Building a superpotential for a Coulomb potential with core polarization, one function at a time

In the continuum in three dimensions, H = −½∇² + V(r) in atomic units, with V(r) = −1/r − 10/(r² + 1)². Bound the lowest level E with ℓ = 0 and with ℓ = 1 by factorizing H. Errors are relative to the binding energy.

Bounds are rounded outwards (lower ones down, upper ones up). Errors come from the printed numbers, unless stated otherwise.

For ℓ = 0 and any φ(r), let A = d/dr − 1/r + φ. On reduced radial functions H = ½A†A + L, where L = V + ½(φ′ + 2φ/r − φ²), so E ≥ inf L (Barta), as A†A ≥ 0. If the solution of Au = 0 has a finite norm and energy, it gives the upper bound ⟨L⟩. Maximizing inf L is a convex problem. Of 27 candidate terms, each step adds the one that does best and can be rounded and proved in interval arithmetic, with near ties going to the shorter formula. A few of the others, picked by rank, are compared with it, using unrounded and uncertified optima. The tables give each step's bounds, L at a few radii, and the time to round and prove the lower bound. Errors are measured from the middle of the node count's interval.

1. Alone, a constant leaves an error of 27%. Using 1/(2 + r) instead would make it 1.4 times as large, and using e^(−0.5r) instead would make it 1.4 times as large. With φ = 2.6, L = 1.6/r − 3.38 − 10/(1 + r²)² ≥ −6.82, tightest at r ≈ 0.40. Here u = r exp(−2.6r).
2. Adding r/(1 + r²) removes 83% of the error. That gain would be 91% as large with r e^(−0.25r²), 86% with r e^(−r) and under 1% with 1/r. With φ = 1 + 4r/(1 + r²), L = −0.5 + 6/(1 + r²) − 4r/(1 + r²) − 10/(1 + r²)² − 12r²/(1 + r²)² ≥ −5.63, tightest at r ≈ 0.52. Here u = r (1 + r²)⁻² exp(−r).
3. Adding r e^(−0.25r²) removes 85% of the error. That gain would be 98% as large with r/(4 + r²), 67% with e^(−r) and 36% with 1/r. With φ = 1 + 2.2r/(1 + r²) + 27r e^(−0.25r²)/17, L = −0.5 + 3.3/(1 + r²) − 2.2r/(1 + r²) − 10/(1 + r²)² − 4.62r²/(1 + r²)² + 81e^(−0.25r²)/34 − 27r e^(−0.25r²)/17 − 27r²e^(−0.25r²)/68 − 297r²e^(−0.25r²)/(85(1 + r²)) − 729r²e^(−0.5r²)/578 ≥ −5.427, tightest at r ≈ 0.40 and 1.1.
4. Adding e^(−10r) removes 77% of the error. That gain would be 99.9% as large with r e^(−r). With φ = 0.92 + 2.61r/(1 + r²) + 1.39r e^(−0.25r²) + 0.111e^(−10r), φ′ = −2.61(1 + r)(r − 1)/(1 + r²)² + 0.695(2 − r²)e^(−0.25r²) − 1.11e^(−10r) and L ≥ −5.3982, tightest at r ≈ 0.13, 0.41 and 0.87.
5. Adding r/(4 + r²) removes 41% of the error. That gain would be 99.8% as large with r/√(1 + r²). With φ = 0.912 + 2.71r/(1 + r²) − 0.5r e^(−0.25r²) + 0.14e^(−10r) + 7.307r/(4 + r²), φ′ = −2.71(1 + r)(r − 1)/(1 + r²)² + 0.25(r² − 2)e^(−0.25r²) − 1.4e^(−10r) − 7.307(2 + r)(r − 2)/(4 + r²)² and L ≥ −5.3948, tightest at r ≈ 0.14, 0.47 and 1.0.

A validated node count gives −5.3898153 < E < −5.3898152.
step | lower | error | upper | error | L(0.08) | L(0.27) | L(0.49) | L(0.8) | L(1) | time
1 | −6.82 | 27% | −5.21 | 3.3% | 6.75 | −6.14 | −6.62 | −5.10 | −4.28 | 7 ms
2 | −5.63 | 4.5% | −5.373 | 0.31% | −4.81 | −5.36 | −5.62 | −5.37 | −5.00 | 10 ms
3 | −5.427 | 0.69% | −5.38948 | 0.0062% | −5.079 | −5.390 | −5.417 | −5.396 | −5.421 | 50 ms
4 | −5.3982 | 0.16% | −5.38929 | 0.0097% | −5.3760 | −5.3937 | −5.3970 | −5.3971 | −5.3918 | 0.1 s
5 | −5.3948 | 0.092% | −5.389804 | 0.00021% | −5.3348 | −5.3882 | −5.3947 | −5.3910 | −5.3944 | 0.2 s

Refitting without one term multiplies the final unrounded error by 130 (a constant), 40 (r/(1 + r²)), 1.1 (r e^(−0.25r²)), 7.5 (e^(−10r)) and 1.7 (r/(4 + r²)). At step 5 the dual optimum (uncertified), the lowest-energy distribution that these terms can't rule out, puts probabilities 0.123, 0.702 and 0.175 at r ≈ 0.133, 0.474 and 1.06. Its ⟨r⟩ ≈ 0.535 and ⟨V⟩ ≈ −8.83 compare with the true 0.533 and −8.82.

For ℓ = 1, L = V + ½(φ′ + 4φ/r − φ²).

1. Alone, 1/(5 + r) leaves an error of 44%. Using e^(−0.2r) instead would make it about the same, and using a constant instead would make it 1.2 times as large. With φ = 15/(5 + r), L = −1/r + 30/(r(5 + r)) − 120/(5 + r)² − 10/(1 + r²)² ≥ −2.11, tightest at r ≈ 0.72. Here u = r² (5 + r)⁻¹⁵.
2. Adding e^(−2r) removes 88% of the error. That gain would be 99% as large with r/(0.04 + r²). With φ = 17.36/(5 + r) − 2.9e^(−2r), L = −1/r + 34.72/(r(5 + r)) − 159.3648/(5 + r)² − 10/(1 + r²)² − 5.8e^(−2r)/r + 2.9e^(−2r) + 50.344e^(−2r)/(5 + r) − 4.205e^(−4r) ≥ −1.545, tightest at r ≈ 0.66 and 2.1. Here u = r² (5 + r)^(−17.36) exp(−1.45e^(−2r)).
3. Adding r e^(−5r) removes 90% of the error. That gain would be 65% as large with 1/(0.5 + r). With φ = 16.82/(5 + r) − 1.98e^(−2r) − 8.3r e^(−5r), L = −1/r + 33.64/(r(5 + r)) − 149.8662/(5 + r)² − 10/(1 + r²)² − 3.96e^(−2r)/r + 1.98e^(−2r) + 33.3036e^(−2r)/(5 + r) − 1.9602e^(−4r) − 20.75e^(−5r) + 20.75r e^(−5r) + 139.606r e^(−5r)/(5 + r) − 16.434r e^(−7r) − 34.445r²e^(−10r) ≥ −1.4727, tightest at r ≈ 0.34, 0.79 and 1.7.

A validated node count gives −1.464553 < E < −1.464552.
step | lower | error | upper | error | L(0.3) | L(0.6) | L(0.97) | L(1.5) | L(3) | time
1 | −2.11 | 44% | −1.35 | 7.8% | 2.85 | −1.97 | −1.87 | −1.38 | −1.06 | 10 ms
2 | −1.545 | 5.5% | −1.4626 | 0.13% | −0.659 | −1.534 | −1.479 | −1.497 | −1.459 | 60 ms
3 | −1.4727 | 0.56% | −1.46442 | 0.0090% | −1.4634 | −1.4655 | −1.4695 | −1.4701 | −1.361 | 80 ms

At step 3 the dual optimum (uncertified), the lowest-energy distribution that these terms can't rule out, puts probabilities 0.08, 0.59 and 0.33 at r ≈ 0.34, 0.80 and 1.7. Its ⟨r⟩ ≈ 1.06 and ⟨V⟩ ≈ −4.22 compare with the true 1.04 and −4.24.

These factorizations alone put the excitation energy between 3.917 and 3.931.